Lower bounds from spin-reflection positivity for a C₉H₉ radical with one hexagon in the Pariser–Parr–Pople model

The molecule is C₉H₉, with the SMILES [CH2]C1=CC(=C)C=CC1=C. Its nine carbons, numbered in that order, have one π orbital each, and the nine bonds are 1–2–3–4–5, 6–7–8–9, 2–8 and 4–6. The Hamiltonian is H = −t Σ hᵢⱼ + U Σ nᵢ↑nᵢ↓ + Σ Vᵢⱼ(nᵢ − 1)(nⱼ − 1), where hᵢⱼ = Σσ (c†ᵢσ cⱼσ + h.c.) hops along a bond. Here t = 2.4 eV and U = 11.26 eV. The geometry is idealized as flat, with bonds of 1.4 Å, regular rings and radial bonds from the rings. The last sum has each pair of atoms once. At r Å apart, Vᵢⱼ is Ohno's form U/√(1 + (Ur/14.4)²) rounded to 0.01 eV, which at the shortest distances gives 7.59 eV at 1.40 Å, 5.25 eV at 2.425 Å and 4.68 eV at 2.80 Å.

E(M) is the lowest energy of this finite lattice model with nine π electrons and Sᶻ = M, that is, with total spin at least M. We certify these energies and the spin gap.

Bounds are rounded outwards (lower ones down, upper ones up), unless marked ≈. Differences and percentages come from the printed numbers, and errors marked < are rounded up.

Atoms 1, 3, 5, 6 and 8 form one sublattice, against four in the other, and we start from half the difference, M = 1/2. Exchange particles and holes for the down spins, with a sign on one sublattice. A state becomes a 126×126 matrix W, indexed by the occupations a of five up electrons and b of five down holes. H acts as L(W) = TW + WT + D∘W, where T is the spinless hopping, ∘ multiplies entries, and D(a, b) = ½Σᵢⱼ Vᵢⱼ(aᵢ − bᵢ)(aⱼ − bⱼ) with Vᵢᵢ = 11.26 eV. Moving one electron from atom 1 to 2 costs D = 11.26 − 7.59 = 3.67 eV. The matrix V has no eigenvalue below 1.70 eV, so the cross term −a·Vb is minus a Gram matrix.

Replacing a Hermitian W by |W| can't raise that term and changes no other, so some lowest state has W₀ ⪰ 0 (Lieb). If W ≻ 0 and L(W) ⪰ eW, then E(1/2) tr(W₀W) = tr(W₀L(W)) ≥ e tr(W₀W). This matrix form of Barta's bound needs only 126×126 factorizations for 15,876 amplitudes. The Hückel levels are ±5.390, ±3.662, ±2.892, ±1.007 and 0 eV. W = 1 has L(W) = 2T, so the lowest five give e ≈ 2×(−12.951) = −25.902 eV. The best determinant found gives −17.32616 eV and a converged Lanczos vector −18.41110 eV. Errors below are measured from the latter, as shares of the correlation energy between the two, 1.08494 eV.

The matrix exp(−βT) is a projected spin-density-wave state, and multiplying its entries by exp(−gD), a Jastrow factor, keeps it positive (β and g are in 1/eV). With tr W² = 1 and δ = 10⁻⁷ added to the diagonal, the largest e and the Rayleigh quotient bracket E(1/2) (a dash is below −100):

β | g = 0 | g = 0.02 | g = 0.05 | g = 0.07 | g = 0.1
0.3 | [−26.8, −16.8] | [−20.5, −16.6] | [−20.0, −16.2] | [−20.2, −15.8] | [−20.6, −15.1]
0.5 | [–, −17.59] | [−59, −17.80] | [−21.1, −17.87] | [−19.18, −17.77] | [−19.7, −17.44]
0.7 | [–, −17.41] | [−99, −17.79] | [−32, −18.11] | [−20.9, −18.16] | [−19.8, −18.04]
1.5 | [–, −16.7] | [–, −17.3] | [−56, −17.92] | [−41, −18.14] | [−33, −18.24]
3 | [–, −16.4] | [–, −17.1] | [−84, −17.74] | [−78, −18.00] | [−70, −18.15]
10 | [–, −16.4] | [–, −17.0] | [–, −17.68] | [–, −17.95] | [–, −18.11]

The best lower bound here, at β = 0.5 and g = 0.07, errs by 71%, and the best upper bound, at β = 1.5 and g = 0.1, by 16%. The latter state's own lower bound is worse than that of W = 1. Lanczos vectors grown from W = 1 needn't be positive, so δ is tuned for their lower bounds.

steps | least eigenvalue of W | δ | E(1/2) ≥ | error | E(1/2) ≤ | error
4 | −0.04 | 0.1 | −20.96 | 235% | −16.022 | 220%
8 | −0.006 | 0.1 | −19.44 | 95% | −18.196 | 20%
12 | −0.003 | 0.03 | −19.80 | 128% | −18.374 | 3.4%
16 | −8×10⁻⁴ | 0.01 | −19.11 | 64% | −18.4050 | 0.56%
24 | 9×10⁻⁶ | 0.001 | −18.494 | 7.6% | −18.41105 | 0.0046%
32 | 5×10⁻⁵ | 3×10⁻⁵ | −18.4136 | 0.23% | −18.41110 | <0.0010%

After 85 Lanczos steps, W's eigenvalues begin 0.905, 0.248, 0.232, 0.134 and 0.125. With δ = 10⁻⁷ it proves −18.41112 ≤ E(1/2) ≤ −18.41110 eV, in 0.1 s. Other sectors go the same way.

M | size of W | free electrons | E(M) ≥ | E(M) ≤ | E(M) − E(M − 1)
1/2 | 126 | −25.902 | −18.4112 | −18.4111 | –
3/2 | 84 | −23.888 | −17.1346 | −17.1345 | [1.2765, 1.2767]
5/2 | 36 | −18.104 | −12.9378 | −12.9377 | [4.1967, 4.1969]
7/2 | 9 | −10.780 | −7.2535 | −7.2534 | [5.6842, 5.6844]
9/2 | 1 | 0.000 | 0.0000 | 0.0000 | [7.2534, 7.2535]

So the ground state is a doublet, and the lowest state of higher spin is 1.2765 to 1.2767 eV above it, against 2.014 eV for free electrons.